Raising a lower bound one three-body moment at a time: 6 electrons in 5 orbitals of the molecule N=CN=CN with its N3–C4–N5–H9 dihedral at 180°

The molecule C₂H₅N₃ (SMILES N=CN=CN, with its heavy atoms numbered from the left), turned about its C4–N5 bond so that the dihedral N3–C4–N5–H9 is 180° (from 5°). Bond lengths in Å: N3–C4 1.27; N5–H10 1.00. We keep 6 electrons in 5 localized RHF/6-31G orbitals, and freeze the other 32. Filled in the mean field: 1 = σ(N5–H10), 2 = π(N3–C4), 3 = p(N5). Empty: 4 = π*(N3–C4), 5 = σ*(N5–H10).

Let a_p and b_p remove an up and a down electron from orbital p, and E_pq = a_p†a_q + b_p†b_q. Then H = Σ h_pq E_pq + ½ Σ (pq|rs) (E_pq E_rs − δ_qr E_ps) is defined by these rounded integrals, with h_pq = h_qp and (pq|rs) = (qp|rs) = (rs|pq). Any others are set to zero. That can drop small repulsion integrals, apart from their mean field, which we add to h. With that and the rounding, this H is only a model of the active space. Energies are in millihartree.
h11 = −3125, h22 = −1978, h33 = −2631, h44 = −1800, h55 = −2003, h12 = 7, h13 = −50, h14 = 15, h15 = −324, h23 = −83, h24 = 102, h34 = −195, h35 = −30, h45 = −17
(11|11) = 768, (11|22) = 234, (11|33) = 536, (11|44) = 300, (11|55) = 682, (22|22) = 513, (22|33) = 265, (22|44) = 470, (22|55) = 222, (33|33) = 609, (33|44) = 350, (33|55) = 485, (44|44) = 508, (44|55) = 280, (55|55) = 672
(13|13) = 47, (14|14) = 8, (15|15) = 169, (23|23) = 11, (24|24) = 133, (34|34) = 57, (35|35) = 22, (45|45) = 5
(11|12) = 7, (11|13) = 8, (11|14) = −21, (11|15) = 57, (11|24) = −35, (11|34) = 97, (11|35) = 10, (11|45) = −8, (22|14) = 7, (22|15) = 19, (22|23) = −9, (22|24) = 66, (22|34) = −60, (33|13) = 17, (33|15) = 128, (33|23) = 9, (33|24) = −52, (33|34) = 102, (33|35) = 9, (44|13) = −5, (44|14) = 6, (44|15) = 47, (44|23) = 13, (44|24) = −17, (44|34) = −44, (55|12) = 7, (55|13) = 6, (55|14) = −17, (55|24) = −30, (55|25) = −5, (55|34) = 85, (55|35) = 9, (55|45) = −6
(13|14) = 17, (13|34) = 7, (13|35) = 26, (13|45) = 11, (14|34) = −5, (14|35) = 10, (14|45) = 5, (15|24) = −14, (15|34) = 37, (15|45) = −7, (23|24) = −35, (23|34) = −5, (35|45) = 9

E₀ is the lowest energy of this finite-basis H for N↑ = 3 up and N↓ = 3 down electrons. Write u_p = a_p†a_p and d_p = b_p†b_p for the occupations. ⟨H⟩ is linear in the moments, the expectation values of normal-ordered products, which make up the reduced density matrices (RDMs). As H is real, we can take the state to be real, so that a product and its adjoint have the same moment. We also average every state over exchanging up and down, so that ⟨d1⟩ = ⟨u1⟩ and so on. Minimizing ⟨H⟩ over all values of the moments that meet a chosen set of necessary conditions is a semidefinite program, and gives a lower bound (the variational 2-RDM method, or bootstrap).

The N-representability conditions that we impose are:
- Sum rules: ⟨(N↑ − 3)X⟩ = ⟨(N↓ − 3)X⟩ = 0, where X is 1, a_p†a_q or b_p†b_q.
- Products of occupations have the moments of some probability distribution over determinants. Any other moment has the box bounds ±0.5.
- The square O†O has ⟨O†O⟩ ≥ 0 for every real combination O of the operators in a chosen basis, so that their moment matrix ⟨A†B⟩ is positive semidefinite. It has a block for each way of changing N↑ and N↓, up to exchanging them: a†a (with b†b and 1), a†b, aa, ba, a†a†, a†b†, a and a†. Complete blocks give the P (pair), Q (hole pair) and G (particle–hole) conditions.

This H is small enough to diagonalize, so we do that first. To make a trial state, we take the main kets of the exact lowest state, and optimize and round their amplitudes. This trial state, which we don't normalize, gives an upper bound. In its kets, pq creates the singlet pair a_p†b_q† + a_q†b_p†, and pp creates a_p†b_p†.
ψ = 100|11 22 33⟩ − 16|11 33 44⟩ − 8|22 33 55⟩ − 4|11 22 44⟩ − 2|11 24 33⟩ − |11 23 44⟩ + |13 22 45⟩ − |15 22 34⟩ + |15 24 33⟩ + |33 44 55⟩
Its energy is U ≈ −9594.257, and its correlation energy, counted from its first ket, is 40. The orbitals hold 1.99, 1.95, 2.00, 0.06 and 0.01 electrons, each rounded separately. By the gap we mean U minus the lower bound, and by a gain or loss a rise or fall of the lower bound.

Let T be a product that moves one or two electrons, and let Π project on a pattern of occupations of some spin orbitals that T leaves alone, its spectators. The Cauchy–Schwarz inequality gives |⟨ΠT⟩| ≤ √(⟨ΠT†T⟩⟨ΠTT†⟩), which is the condition from a 2×2 moment matrix. For T = a1†a2, say, T†T = u2(1 − u1) and TT† = u1(1 − u2). So the right side has the probabilities of the determinants that ΠT acts on and leads to, and our distribution gives both. With one spectator for a T that moves two electrons, or two for a T that moves one, the left sides for all the patterns share a single new three-body moment z: the average of T times the spectators' occupations. Each confines z to an interval, and if the intervals don't meet, the minimizer is ruled out.

We start with these operators in the basis:
Complete blocks: a†a†, a†b†
The bound is then −9710.7.

At each step we add one three-body moment with its inequalities. A candidate's conflict is the highest lower end of its intervals minus the lowest upper end, which is never positive in a true state. We work it out for every new moment whose patterns can all occur. Where it is positive, we shortlist the moments with the largest conflicts, the best by a cheap score that uses ψ, and a few at random. We try each candidate by solving again, and keep the best. Those that we show or work through are picked afterwards: the winner, and a random sample of the others. Choices are made before rounding, and ties or very near ties are broken arbitrarily. Gains, losses and computed bounds follow from the rounded gaps, so a very small gain or loss shows as zero. Moments, matrix entries, weights and other diagnostics are each rounded from unrounded values, so they can disagree in the last digits, or show as zero when small. Numbers are computed in floating point unless they are called proved. Proved bounds are rounded outwards, and the windows between them come from the printed numbers, as do percentages. By the minimizer we mean the optimal moments, taken near their analytic centre if they aren't unique.

Step 1. The gap is 116.4. We try 19 candidates, and show 11.
The off-diagonal moments that lower the minimizer's energy most, relative to ψ, are ⟨d5a3†a4⟩ = −0.19 (0.00 in ψ; coefficient 340 in ⟨H⟩, counting every term with this moment), ⟨d4a3†a4⟩ = 0.23 (0.00 in ψ; coefficient −176 in ⟨H⟩), ⟨a2†a4⟩ = −0.07 (−0.02 in ψ; coefficient 408 in ⟨H⟩) and ⟨a3†a4⟩ = 0.023 (0.000 in ψ; coefficient −780 in ⟨H⟩).
The minimizer's likeliest determinants, leaving out mirror images, have these probabilities (and in ψ): u1u2u3d1d2d3 0.86 (0.96), u1u2u3d1d2d4 0.035 (0.0000), u1u3u4d1d3d4 0.013 (0.025), u1u2u4d1d2d5 0.012 (0.0000), u3u4u5d3d4d5 0.0044 (0.0001), u2u3u4d2d3d5 0.0038 (0.0000), u2u3u5d2d4d5 0.0024 (0.0000).
(a) Take T = a3†a4 and z = ⟨d2d4T⟩. The minimizer has ⟨T⟩ = 0.02 (0.000 in ψ; coefficient −780 in ⟨H⟩), ⟨d2T⟩ = 0.02 (0.000 in ψ; coefficient −240 in ⟨H⟩) and ⟨d4T⟩ = 0.23 (0.00 in ψ; coefficient −176 in ⟨H⟩).
For d2 = 1 and d4 = 1, |z| ≤ √(0 × 0.044) = 0.00.
For d2 = 1 and d4 = 0, |⟨d2T⟩ − z| ≤ √(0.051 × 0.86) = 0.21, so −0.19 ≤ z ≤ 0.23.
For d2 = 0 and d4 = 1, |⟨d4T⟩ − z| ≤ √(0.0021 × 0.0012) = 0.00, so 0.23 ≤ z ≤ 0.23.
For d2 = 0 and d4 = 0, |⟨T⟩ − ⟨d2T⟩ − ⟨d4T⟩ + z| ≤ √(0.00084 × 0) = 0.00, so 0.23 ≤ z ≤ 0.23.
The conflict is 0.23, and adding z gains 54.8.
(b) Take T = a3†a4 and z = ⟨d3d5T⟩. The minimizer has ⟨T⟩ = 0.02 (0.000 in ψ; coefficient −780 in ⟨H⟩), ⟨d3T⟩ = −0.01 (0.000 in ψ; coefficient 408 in ⟨H⟩) and ⟨d5T⟩ = −0.19 (0.00 in ψ; coefficient 340 in ⟨H⟩).
For d3 = 1 and d5 = 1, |z| ≤ √(0.0032 × 0) = 0.00.
For d3 = 1 and d5 = 0, |⟨d3T⟩ − z| ≤ √(0.039 × 0.87) = 0.18, so −0.19 ≤ z ≤ 0.17.
For d3 = 0 and d5 = 1, |⟨d5T⟩ − z| ≤ √(0.012 × 0.0044) = 0.01, so −0.20 ≤ z ≤ −0.18.
For d3 = 0 and d5 = 0, |⟨T⟩ − ⟨d3T⟩ − ⟨d5T⟩ + z| ≤ √(0 × 0.036) = 0.00, so −0.22 ≤ z ≤ −0.22.
The conflict is 0.22, and adding z gains 58.2.
Other candidates:
T | spectators | conflict | gain
a3†a4 | u1, d4 | 0.22 | 55.1
a3†a4 | u5, d4 | 0.23 | 56.8
a3†a4 | d1, d5 | 0.20 | 56.9
a3†a4 | d4, d5 | 0.41 | 57.5
a4†a5 | u3, d4 | 0.51 | 11.4
a4†a5 | d1, d4 | 0.51 | 11.9
a4†a5 | d2, d4 | 0.51 | 11.7
a4†a5 | d4, d5 | 0.91 | 12.3
a1†b1†b4a4 | u2 | 0.062 | 0.3
We keep T = a3†a4 with spectators d3 and d5.

Step 2. The gap is 58.2. We try 15 candidates, and show 7.
(a) Take T = a4†a5 and z = ⟨d4d5T⟩. The minimizer has ⟨T⟩ = 0.01 (0.000 in ψ; coefficient −68 in ⟨H⟩), ⟨d4T⟩ = −0.50 (0.00 in ψ; coefficient 0 in ⟨H⟩) and ⟨d5T⟩ = 0.50 (0.00 in ψ; coefficient −24 in ⟨H⟩).
For d4 = 1 and d5 = 1, |z| ≤ √(0.00086 × 0.00035) = 0.00.
For d4 = 1 and d5 = 0, |⟨d4T⟩ − z| ≤ √(0.0066 × 0.022) = 0.01, so −0.51 ≤ z ≤ −0.49.
For d4 = 0 and d5 = 1, |⟨d5T⟩ − z| ≤ √(0.00030 × 0.0066) = 0.00, so 0.50 ≤ z ≤ 0.50.
For d4 = 0 and d5 = 0, |⟨T⟩ − ⟨d4T⟩ − ⟨d5T⟩ + z| ≤ √(0 × 0.0021) = 0.00, so −0.01 ≤ z ≤ −0.01.
The conflict is 0.99, and adding z gains 13.1.
(b) Take T = a1†b5†b4a4 and z = ⟨u5T⟩. The minimizer has ⟨T⟩ = −0.044 (0.00 in ψ; coefficient 20 in ⟨H⟩).
For u5 = 1, |z| ≤ √(0 × 0) = 0.000.
For u5 = 0, |⟨T⟩ − z| ≤ √(0 × 0) = 0.000, so −0.044 ≤ z ≤ −0.044.
The conflict is 0.044, and adding z gains 2.6.
Other candidates:
T | spectators | conflict | gain
a4†a5 | u1, d5 | 0.50 | 11.5
a4†a5 | u3, d4 | 0.51 | 11.9
a4†a5 | d1, d5 | 0.50 | 12.6
a4†a5 | d2, d4 | 0.51 | 12.1
a4†a5 | d3, d4 | 0.51 | 11.9
We keep T = a4†a5 with spectators d4 and d5.

Step 3. The gap is 45.1. We try 15 candidates, and show 8.
Off the diagonal, the energy is lowered most by ⟨a1†b1†b5a5⟩ = −0.14 (−0.08 in ψ; coefficient 338 in ⟨H⟩), ⟨a2†a4⟩ = −0.06 (−0.02 in ψ; coefficient 408 in ⟨H⟩), ⟨d3a3†a4⟩ = −0.04 (0.00 in ψ; coefficient 408 in ⟨H⟩) and ⟨d1a3†a4⟩ = −0.034 (0.000 in ψ; coefficient 388 in ⟨H⟩).
(a) Take T = a1†a5 and z = ⟨d2d5T⟩. The minimizer has ⟨T⟩ = −0.008 (0.000 in ψ; coefficient −1296 in ⟨H⟩), ⟨d2T⟩ = 0.001 (−0.0002 in ψ; coefficient 76 in ⟨H⟩) and ⟨d5T⟩ = 0.043 (0.00 in ψ; coefficient 0 in ⟨H⟩).
For d2 = 1 and d5 = 1, |z| ≤ √(0.0094 × 0.00010) = 0.001.
For d2 = 1 and d5 = 0, |⟨d2T⟩ − z| ≤ √(0.00304 × 0.96) = 0.054, so −0.053 ≤ z ≤ 0.055.
For d2 = 0 and d5 = 1, |⟨d5T⟩ − z| ≤ √(0.0050 × 0.0018) = 0.003, so 0.040 ≤ z ≤ 0.046.
For d2 = 0 and d5 = 0, |⟨T⟩ − ⟨d2T⟩ − ⟨d5T⟩ + z| ≤ √(0 × 0.020) = 0.000, so 0.052 ≤ z ≤ 0.052.
The conflict is 0.051, and adding z gains 2.8.
(b) Take T = a4†b4†b5a5 and z = ⟨u1T⟩. The minimizer has ⟨T⟩ = −0.50 (0.00 in ψ; coefficient 10 in ⟨H⟩).
For u1 = 1, |z| ≤ √(0 × 0.023) = 0.00.
For u1 = 0, |⟨T⟩ − z| ≤ √(0.0012 × 0) = 0.00, so −0.50 ≤ z ≤ −0.50.
The conflict is 0.50, and adding z gains 3.4.
Other candidates:
T | spectators | conflict | gain
a1†a5 | d4, d5 | 0.075 | 2.0
a1†b2†b4a5 | d5 | 0.067 | 1.3
a4†b4†b5a5 | u2 | 0.50 | 3.3
a4†b4†b5a5 | u3 | 0.50 | 3.3
a1†b5†b2a4 | d1 | 0.00093 | 0.1
a4†b5†b4a5 | u3 | 0.50 | 3.0
We keep T = a4†b4†b5a5 with spectator u1.

Step 4. The gap is 41.7. We try 16 candidates, and show 11.
The minimizer's likeliest determinants, leaving out mirror images, have these probabilities (and in ψ): u1u2u3d1d2d3 0.94 (0.96), u1u3u4d1d3d4 0.022 (0.025), u2u4u5d2d4d5 0.0055 (0.0000), u3u4u5d3d4d5 0.0054 (0.0001), u1u2u3d1d2d4 0.0035 (0.0000), u2u3u4d2d3d5 0.0031 (0.0000), u1u2u4d1d2d4 0.0024 (0.0015).
(a) Take T = a1†a3 and z = ⟨u4d1T⟩. The minimizer has ⟨T⟩ = 0.0058 (0.000 in ψ; coefficient −200 in ⟨H⟩), ⟨d1T⟩ = 0.0044 (0.000 in ψ; coefficient 32 in ⟨H⟩) and ⟨u4T⟩ = 0.0055 (0.000 in ψ; coefficient 0 in ⟨H⟩).
For u4 = 1 and d1 = 1, |z| ≤ √(0 × 0.0075) = 0.0000.
For u4 = 1 and d1 = 0, |⟨u4T⟩ − z| ≤ √(0.0085 × 0) = 0.0000, so 0.0055 ≤ z ≤ 0.0055.
For u4 = 0 and d1 = 1, |⟨d1T⟩ − z| ≤ √(0 × 0.00013) = 0.0000, so 0.0044 ≤ z ≤ 0.0044.
For u4 = 0 and d1 = 0, |⟨T⟩ − ⟨d1T⟩ − ⟨u4T⟩ + z| ≤ √(0.0052 × 0) = 0.0000, so 0.0041 ≤ z ≤ 0.0041.
The conflict is 0.0055, and adding z gains 0.4.
(b) Take T = a1†b1†b5a5 and z = ⟨u4T⟩. The minimizer has ⟨T⟩ = −0.140 (−0.08 in ψ; coefficient 338 in ⟨H⟩).
For u4 = 1, |z| ≤ √(0.0119 × 0.028) = 0.018.
For u4 = 0, |⟨T⟩ − z| ≤ √(0.00201 × 0.95) = 0.044, so −0.184 ≤ z ≤ −0.096.
The conflict is 0.078, and adding z gains 5.6.
Other candidates:
T | spectators | conflict | gain
a1†a3 | d3, d4 | 0.0019 | 0.0
a1†a5 | u4, d5 | 0.045 | 1.8
a1†a5 | d1, d4 | 0.049 | 2.6
a1†a5 | d1, d5 | 0.059 | 1.8
a1†a5 | d2, d5 | 0.051 | 2.7
a1†a5 | d4, d5 | 0.074 | 1.9
a2†a4 | d4, d5 | 0.086 | 0.7
a3†a5 | d1, d3 | 0.00076 | 0.0
a3†a5 | d4, d5 | 0.10 | 1.1
We keep T = a1†b1†b5a5 with spectator u4.

Step 5. The gap is 36.1. We try 17 candidates, and show 10.
Off the diagonal, the energy is lowered most by ⟨a2†a4⟩ = −0.05 (−0.02 in ψ; coefficient 408 in ⟨H⟩), ⟨d3a3†a4⟩ = −0.034 (0.000 in ψ; coefficient 408 in ⟨H⟩), ⟨a1†a5⟩ = 0.010 (0.000 in ψ; coefficient −1296 in ⟨H⟩) and ⟨a1†b1†b5a5⟩ = −0.12 (−0.08 in ψ; coefficient 338 in ⟨H⟩).
(a) Take T = a1†a5 and z = ⟨d1d4T⟩. The minimizer has ⟨T⟩ = 0.010 (0.000 in ψ; coefficient −1296 in ⟨H⟩), ⟨d1T⟩ = 0.004 (0.000 in ψ; coefficient 228 in ⟨H⟩) and ⟨d4T⟩ = −0.056 (0.00 in ψ; coefficient 188 in ⟨H⟩).
For d1 = 1 and d4 = 1, |z| ≤ √(0.0031 × 0.030) = 0.010.
For d1 = 1 and d4 = 0, |⟨d1T⟩ − z| ≤ √(0 × 0.94) = 0.000, so 0.004 ≤ z ≤ 0.004.
For d1 = 0 and d4 = 1, |⟨d4T⟩ − z| ≤ √(0.0035 × 0.0035) = 0.004, so −0.060 ≤ z ≤ −0.052.
For d1 = 0 and d4 = 0, |⟨T⟩ − ⟨d1T⟩ − ⟨d4T⟩ + z| ≤ √(0.012 × 0) = 0.000, so −0.062 ≤ z ≤ −0.062.
The conflict is 0.066, and adding z gains 2.0.
(b) Take T = a4†b5†b4a5 and z = ⟨u2T⟩. The minimizer has ⟨T⟩ = −0.50 (0.00 in ψ; coefficient 10 in ⟨H⟩).
For u2 = 1, |z| ≤ √(0.0015 × 0.0025) = 0.00.
For u2 = 0, |⟨T⟩ − z| ≤ √(0.0010 × 0) = 0.00, so −0.50 ≤ z ≤ −0.50.
The conflict is 0.50, and adding z gains 2.5.
Other candidates:
T | spectators | conflict | gain
a1†a5 | u3, d5 | 0.049 | 1.8
a1†a5 | u4, d1 | 0.010 | 0.1
a1†a5 | u4, d5 | 0.052 | 2.1
a1†a5 | d2, d5 | 0.053 | 2.0
a1†a5 | d3, d4 | 0.049 | 2.1
a1†a5 | d3, d5 | 0.049 | 1.7
a3†a5 | d4, d5 | 0.11 | 1.4
a4†b5†b4a5 | u1 | 0.50 | 2.5
We keep T = a4†b5†b4a5 with spectator u2.

Step 6. The gap is 33.6. We try 20 candidates, and show 7.
(a) Take T = a1†a5 and z = ⟨d3d4T⟩. The minimizer has ⟨T⟩ = 0.012 (0.000 in ψ; coefficient −1296 in ⟨H⟩), ⟨d3T⟩ = 0.011 (0.000 in ψ; coefficient 512 in ⟨H⟩) and ⟨d4T⟩ = −0.060 (0.00 in ψ; coefficient 188 in ⟨H⟩).
For d3 = 1 and d4 = 1, |z| ≤ √(0.0023 × 0.027) = 0.008.
For d3 = 1 and d4 = 0, |⟨d3T⟩ − z| ≤ √(0.0127 × 0.941) = 0.109, so −0.098 ≤ z ≤ 0.120.
For d3 = 0 and d4 = 1, |⟨d4T⟩ − z| ≤ √(0.0043 × 0.0070) = 0.005, so −0.065 ≤ z ≤ −0.055.
For d3 = 0 and d4 = 0, |⟨T⟩ − ⟨d3T⟩ − ⟨d4T⟩ + z| ≤ √(0 × 0.0012) = 0.000, so −0.061 ≤ z ≤ −0.061.
The conflict is 0.053, and adding z gains 2.7.
(b) Take T = a2†b5†b4a5 and z = ⟨u1T⟩. The minimizer has ⟨T⟩ = 0.098 (0.00 in ψ; coefficient 0 in ⟨H⟩).
For u1 = 1, |z| ≤ √(0.0013 × 0.0025) = 0.002.
For u1 = 0, |⟨T⟩ − z| ≤ √(0.0023 × 0.000067) = 0.000, so 0.098 ≤ z ≤ 0.098.
The conflict is 0.096, and adding z gains 0.5.
Other candidates:
T | spectators | conflict | gain
a1†a4 | d4, d5 | 0.10 | 2.2
a1†a5 | u2, d5 | 0.053 | 2.4
a1†a5 | u4, d4 | 0.048 | 2.3
a3†a5 | d4, d5 | 0.11 | 1.5
a2†b5†b4a5 | u4 | 0.095 | 0.5
We keep T = a1†a5 with spectators d3 and d4.

Step 7. The gap is 30.9. We try 17 candidates, and show 10.
Off the diagonal, the energy is lowered most by ⟨a2†a4⟩ = −0.08 (−0.02 in ψ; coefficient 408 in ⟨H⟩), ⟨d2a2†a4⟩ = −0.08 (−0.02 in ψ; coefficient 264 in ⟨H⟩), ⟨d3a1†a5⟩ = −0.029 (0.000 in ψ; coefficient 512 in ⟨H⟩) and ⟨a1†b1†b5a5⟩ = −0.12 (−0.08 in ψ; coefficient 338 in ⟨H⟩).
The minimizer's likeliest determinants, leaving out mirror images, have these probabilities (and in ψ): u1u2u3d1d2d3 0.94 (0.96), u1u3u4d1d3d4 0.026 (0.025), u2u3u5d2d3d5 0.0086 (0.0062), u2u3u5d2d4d5 0.0036 (0.0000), u1u2u4d1d2d4 0.0030 (0.0015), u1u3u4d3d4d5 0.0024 (0.0000), u1u2u3d1d2d4 0.0016 (0.0000).
Take T = a1†a4 and z = ⟨d4d5T⟩. The minimizer has ⟨T⟩ = 0.022 (0.000 in ψ; coefficient 60 in ⟨H⟩), ⟨d4T⟩ = −0.071 (0.00 in ψ; coefficient 24 in ⟨H⟩) and ⟨d5T⟩ = 0.071 (0.00 in ψ; coefficient −68 in ⟨H⟩).
For d4 = 1 and d5 = 1, |z| ≤ √(0.00026 × 0.0000045) = 0.000.
For d4 = 1 and d5 = 0, |⟨d4T⟩ − z| ≤ √(0.0040 × 0.0051) = 0.005, so −0.076 ≤ z ≤ −0.066.
For d4 = 0 and d5 = 1, |⟨d5T⟩ − z| ≤ √(0.0042 × 0.000090) = 0.001, so 0.070 ≤ z ≤ 0.072.
For d4 = 0 and d5 = 0, |⟨T⟩ − ⟨d4T⟩ − ⟨d5T⟩ + z| ≤ √(0 × 0.94) = 0.000, so −0.022 ≤ z ≤ −0.022.
The conflict is 0.136, and adding z gains 3.8.
Other candidates:
T | spectators | conflict | gain
a2†a4 | u1, d5 | 0.058 | 1.4
a2†a4 | d1, d5 | 0.057 | 1.4
a2†a4 | d2, d3 | 0.046 | 0.6
a2†a4 | d2, d5 | 0.10 | 1.3
a2†a4 | d3, d5 | 0.051 | 1.1
a2†a4 | d4, d5 | 0.10 | 1.1
a2†a5 | d4, d5 | 0.10 | 0.9
a3†a5 | d4, d5 | 0.11 | 1.6
a3†b4†b5a4 | d2 | 0.026 | 0.2
We keep T = a1†a4 with spectators d4 and d5.

Step 8. The gap is 27.10. We try 18 candidates, and show 7.
(a) Take T = a2†a4 and z = ⟨d4d5T⟩. The minimizer has ⟨T⟩ = −0.071 (−0.02 in ψ; coefficient 408 in ⟨H⟩), ⟨d4T⟩ = −0.051 (0.00 in ψ; coefficient −68 in ⟨H⟩) and ⟨d5T⟩ = 0.052 (0.00 in ψ; coefficient −120 in ⟨H⟩).
For d4 = 1 and d5 = 1, |z| ≤ √(0.0030 × 0.0040) = 0.003.
For d4 = 1 and d5 = 0, |⟨d4T⟩ − z| ≤ √(0.029 × 0.0057) = 0.013, so −0.064 ≤ z ≤ −0.038.
For d4 = 0 and d5 = 1, |⟨d5T⟩ − z| ≤ √(0.0000022 × 0.0071) = 0.000, so 0.052 ≤ z ≤ 0.052.
For d4 = 0 and d5 = 0, |⟨T⟩ − ⟨d4T⟩ − ⟨d5T⟩ + z| ≤ √(0.00121 × 0.93) = 0.034, so 0.038 ≤ z ≤ 0.106.
The conflict is 0.090, and adding z gains 0.92.
(b) Take T = a3†a5 and z = ⟨d4d5T⟩. The minimizer has ⟨T⟩ = −0.009 (0.000 in ψ; coefficient −120 in ⟨H⟩), ⟨d4T⟩ = 0.065 (0.00 in ψ; coefficient 0 in ⟨H⟩) and ⟨d5T⟩ = −0.065 (0.00 in ψ; coefficient 36 in ⟨H⟩).
For d4 = 1 and d5 = 1, |z| ≤ √(0.00076 × 0.0019) = 0.001.
For d4 = 1 and d5 = 0, |⟨d4T⟩ − z| ≤ √(0.0017 × 0.032) = 0.007, so 0.058 ≤ z ≤ 0.072.
For d4 = 0 and d5 = 1, |⟨d5T⟩ − z| ≤ √(0.0040 × 0.00052) = 0.001, so −0.066 ≤ z ≤ −0.064.
For d4 = 0 and d5 = 0, |⟨T⟩ − ⟨d4T⟩ − ⟨d5T⟩ + z| ≤ √(0 × 0.94) = 0.000, so 0.009 ≤ z ≤ 0.009.
The conflict is 0.122, and adding z gains 2.04.
Other candidates:
T | spectators | conflict | gain
a1†a5 | u4, d5 | 0.029 | 0.24
a2†a4 | u5, d5 | 0.053 | 1.21
a2†a4 | d2, d5 | 0.090 | 1.05
a3†a5 | u1, d4 | 0.075 | 1.86
a1†b4†b5a5 | d1 | 0.093 | 1.27
We keep T = a3†a5 with spectators d4 and d5.

Step 9. The gap is 25.06. We try 15 candidates, and show 7.
Take T = a2†a4 and z = ⟨u5d5T⟩. The minimizer has ⟨T⟩ = −0.083 (−0.02 in ψ; coefficient 408 in ⟨H⟩), ⟨u5T⟩ = −0.003 (0.0000 in ψ; coefficient −120 in ⟨H⟩) and ⟨d5T⟩ = 0.061 (0.00 in ψ; coefficient −120 in ⟨H⟩).
For u5 = 1 and d5 = 1, |z| ≤ √(0.0016 × 0.011) = 0.004.
For u5 = 1 and d5 = 0, |⟨u5T⟩ − z| ≤ √(0.0017 × 0.00066) = 0.001, so −0.004 ≤ z ≤ −0.002.
For u5 = 0 and d5 = 1, |⟨d5T⟩ − z| ≤ √(0.0017 × 0.00034) = 0.001, so 0.060 ≤ z ≤ 0.062.
For u5 = 0 and d5 = 0, |⟨T⟩ − ⟨u5T⟩ − ⟨d5T⟩ + z| ≤ √(0.0289 × 0.943) = 0.165, so −0.024 ≤ z ≤ 0.306.
The conflict is 0.062, and adding z gains 1.57.
Other candidates:
T | spectators | conflict | gain
a2†a4 | u1, d2 | 0.052 | 0.69
a2†a4 | u1, d5 | 0.063 | 1.55
a2†a4 | d2, d3 | 0.052 | 0.67
a2†a4 | d2, d4 | 0.064 | 1.57
a2†a4 | d3, d5 | 0.058 | 1.33
a4†a5 | u1, d3 | 0.0013 | 0.01
We keep T = a2†a4 with spectators u5 and d5.

Step 10. The gap is 23.49. We try 21 candidates, and show 10.
The minimizer's likeliest determinants, leaving out mirror images, have these probabilities (and in ψ): u1u2u3d1d2d3 0.94 (0.96), u1u3u4d1d3d4 0.024 (0.025), u2u3u5d2d3d5 0.0074 (0.0062), u1u2u4d1d2d4 0.0032 (0.0015), u2u3u5d2d4d5 0.0030 (0.0000), u1u2u3d1d2d4 0.0022 (0.0000), u1u3u4d3d4d5 0.0014 (0.0000).
(a) Take T = a2†a5 and z = ⟨d4d5T⟩. The minimizer has ⟨T⟩ = −0.027 (0.000 in ψ; coefficient 0 in ⟨H⟩), ⟨d4T⟩ = −0.050 (0.00 in ψ; coefficient 0 in ⟨H⟩) and ⟨d5T⟩ = 0.051 (0.00 in ψ; coefficient −20 in ⟨H⟩).
For d4 = 1 and d5 = 1, |z| ≤ √(0.0024 × 0.0011) = 0.002.
For d4 = 1 and d5 = 0, |⟨d4T⟩ − z| ≤ √(0.0028 × 0.0064) = 0.004, so −0.054 ≤ z ≤ −0.046.
For d4 = 0 and d5 = 1, |⟨d5T⟩ − z| ≤ √(0.0000043 × 0.0019) = 0.000, so 0.051 ≤ z ≤ 0.051.
For d4 = 0 and d5 = 0, |⟨T⟩ − ⟨d4T⟩ − ⟨d5T⟩ + z| ≤ √(0.00042 × 0.94) = 0.020, so 0.008 ≤ z ≤ 0.048.
The conflict is 0.097, and adding z gains 0.80.
(b) Take T = a2†b5†b4a5 and z = ⟨d2T⟩. The minimizer has ⟨T⟩ = 0.099 (0.00 in ψ; coefficient 0 in ⟨H⟩).
For d2 = 1, |z| ≤ √(0.00063 × 0.00088) = 0.001.
For d2 = 0, |⟨T⟩ − z| ≤ √(0.0022 × 0.0010) = 0.001, so 0.098 ≤ z ≤ 0.100.
The conflict is 0.097, and adding z gains 0.26.
Other candidates:
T | spectators | conflict | gain
a1†b1†b3a2 | d5 | 0.0014 | 0.02
a1†b4†b5a5 | d1 | 0.079 | 0.78
a2†b5†b4a4 | d1 | 0.0064 | 0.00
a2†b5†b4a5 | u3 | 0.10 | 0.27
a3†b5†b4a5 | u2 | 0.067 | 0.79
a3†b5†b4a5 | d1 | 0.066 | 0.77
a3†b5†b4a5 | d2 | 0.067 | 0.79
a3†b5†b4a5 | d3 | 0.067 | 0.78
We keep T = a2†a5 with spectators d4 and d5.

Step 11. The gap is 22.69. We try 21 candidates, and show 8.
Off the diagonal, the energy is lowered most by ⟨d3a1†a5⟩ = −0.024 (0.000 in ψ; coefficient 512 in ⟨H⟩), ⟨u3a1†a5⟩ = −0.026 (0.000 in ψ; coefficient 408 in ⟨H⟩), ⟨a1†b1†b5a5⟩ = −0.109 (−0.079 in ψ; coefficient 338 in ⟨H⟩) and ⟨d1a3†a4⟩ = −0.019 (0.000 in ψ; coefficient 388 in ⟨H⟩).
(a) Take T = a2†a3 and z = ⟨d1d2T⟩. The minimizer has ⟨T⟩ = 0.0139 (0.002 in ψ; coefficient −332 in ⟨H⟩), ⟨d1T⟩ = 0.0101 (0.002 in ψ; coefficient 0 in ⟨H⟩) and ⟨d2T⟩ = 0.0069 (0.001 in ψ; coefficient −36 in ⟨H⟩).
For d1 = 1 and d2 = 1, |z| ≤ √(0.00169 × 0.0079) = 0.0037.
For d1 = 1 and d2 = 0, |⟨d1T⟩ − z| ≤ √(0.0274 × 0.00047) = 0.0036, so 0.0065 ≤ z ≤ 0.0137.
For d1 = 0 and d2 = 1, |⟨d2T⟩ − z| ≤ √(0.000047 × 0.0042) = 0.0004, so 0.0065 ≤ z ≤ 0.0073.
For d1 = 0 and d2 = 0, |⟨T⟩ − ⟨d1T⟩ − ⟨d2T⟩ + z| ≤ √(0.0015 × 0) = 0.0000, so 0.0031 ≤ z ≤ 0.0031.
The conflict is 0.0034, and adding z gains 0.42.
(b) Take T = a3†b5†b4a5 and z = ⟨d1T⟩. The minimizer has ⟨T⟩ = −0.061 (0.00 in ψ; coefficient 36 in ⟨H⟩).
For d1 = 1, |z| ≤ √(0.0019 × 0.0010) = 0.001.
For d1 = 0, |⟨T⟩ − z| ≤ √(0.00020 × 0) = 0.000, so −0.061 ≤ z ≤ −0.061.
The conflict is 0.060, and adding z gains 0.65.
Other candidates:
T | spectators | conflict | gain
a1†a5 | u4, d1 | 0.023 | 0.11
a3†a5 | d3, d4 | 0.00054 | 0.01
a1†b3†b4a5 | d5 | 0.037 | 0.92
a1†b4†b5a5 | d2 | 0.058 | 0.43
a2†b5†b4a5 | d2 | 0.081 | 0.18
a3†b5†b4a5 | d3 | 0.060 | 0.66
We keep T = a1†b3†b4a5 with spectator d5.

Step 12. The gap is 21.77. We try 21 candidates, and show 9.
(a) Take T = a1†a5 and z = ⟨u3d5T⟩. The minimizer has ⟨T⟩ = −0.022 (0.000 in ψ; coefficient −1296 in ⟨H⟩), ⟨u3T⟩ = −0.024 (0.000 in ψ; coefficient 408 in ⟨H⟩) and ⟨d5T⟩ = 0.011 (0.000 in ψ; coefficient 0 in ⟨H⟩).
For u3 = 1 and d5 = 1, |z| ≤ √(0.013 × 0.00032) = 0.002.
For u3 = 1 and d5 = 0, |⟨u3T⟩ − z| ≤ √(0.00010 × 0.97) = 0.010, so −0.034 ≤ z ≤ −0.014.
For u3 = 0 and d5 = 1, |⟨d5T⟩ − z| ≤ √(0.00074 × 0.0053) = 0.002, so 0.009 ≤ z ≤ 0.013.
For u3 = 0 and d5 = 0, |⟨T⟩ − ⟨u3T⟩ − ⟨d5T⟩ + z| ≤ √(0.0034 × 0.0015) = 0.002, so 0.007 ≤ z ≤ 0.011.
The conflict is 0.023, and adding z gains 0.29.
(b) Take T = a2†a4 and z = ⟨d2d5T⟩. The minimizer has ⟨T⟩ = −0.025 (−0.016 in ψ; coefficient 408 in ⟨H⟩), ⟨d2T⟩ = −0.030 (−0.019 in ψ; coefficient 264 in ⟨H⟩) and ⟨d5T⟩ = −0.003 (0.0000 in ψ; coefficient −120 in ⟨H⟩).
For d2 = 1 and d5 = 1, |z| ≤ √(0.0018 × 0.0086) = 0.004.
For d2 = 1 and d5 = 0, |⟨d2T⟩ − z| ≤ √(0.0000059 × 0.95) = 0.002, so −0.032 ≤ z ≤ −0.028.
For d2 = 0 and d5 = 1, |⟨d5T⟩ − z| ≤ √(0.0014 × 0.0018) = 0.002, so −0.005 ≤ z ≤ −0.001.
For d2 = 0 and d5 = 0, |⟨T⟩ − ⟨d2T⟩ − ⟨d5T⟩ + z| ≤ √(0.028 × 0) = 0.000, so −0.008 ≤ z ≤ −0.008.
The conflict is 0.024, and adding z gains 0.01.
Other candidates:
T | spectators | conflict | gain
a1†a5 | u4, d5 | 0.017 | 0.27
a1†a5 | d1, d3 | 0.025 | 0.04
a2†a4 | u1, d2 | 0.024 | 0.01
a2†a4 | u5, d2 | 0.025 | 0.01
a2†b4†b5a5 | d3 | 0.0047 | 0.01
a2†b5†b4a5 | u1 | 0.084 | 0.14
a2†b5†b4a5 | d2 | 0.085 | 0.14
We keep T = a1†a5 with spectators u3 and d5.

With 12 three-body moments, the bound is −9615.74 and the gap is 21.48. We stop here to keep the program small. This is what each of the earlier moments is now worth:
T | spectators | gain when added | loss if removed now
a3†a4 | d3, d5 | 58.2 | 62.3
a4†a5 | d4, d5 | 13.1 | 12.8
a4†b4†b5a5 | u1 | 3.4 | 2.81
a1†b1†b5a5 | u4 | 5.6 | 5.36
a4†b5†b4a5 | u2 | 2.5 | 3.67
a1†a5 | d3, d4 | 2.7 | 0.10
a1†a4 | d4, d5 | 3.8 | 4.54
a3†a5 | d4, d5 | 2.04 | 1.04
a2†a4 | u5, d5 | 1.57 | 2.33
a2†a5 | d4, d5 | 0.80 | 0.97
a1†b3†b4a5 | d5 | 0.92 | 1.19
For comparison, complete P, Q and G conditions with our distribution over determinants but none of these inequalities would leave a gap of 1.892. Adding the T1 and T2 conditions as well, ⟨O†O + OO†⟩ ≥ 0 for every cubic O, would leave 0.994.

The sum-of-squares certificate for the conditions that we chose, rounded to rational numbers and verified in exact arithmetic, proves E₀ ≥ −9615.75.

With the trial state, we have proved −9615.75 ≤ E₀ ≤ −9594.25, a window of 21.50, or 54% of ψ's correlation energy. Our earlier diagonalization gave E₀ ≈ −9595.25, so the lower bound is off by 20.50 and the upper by 1.00.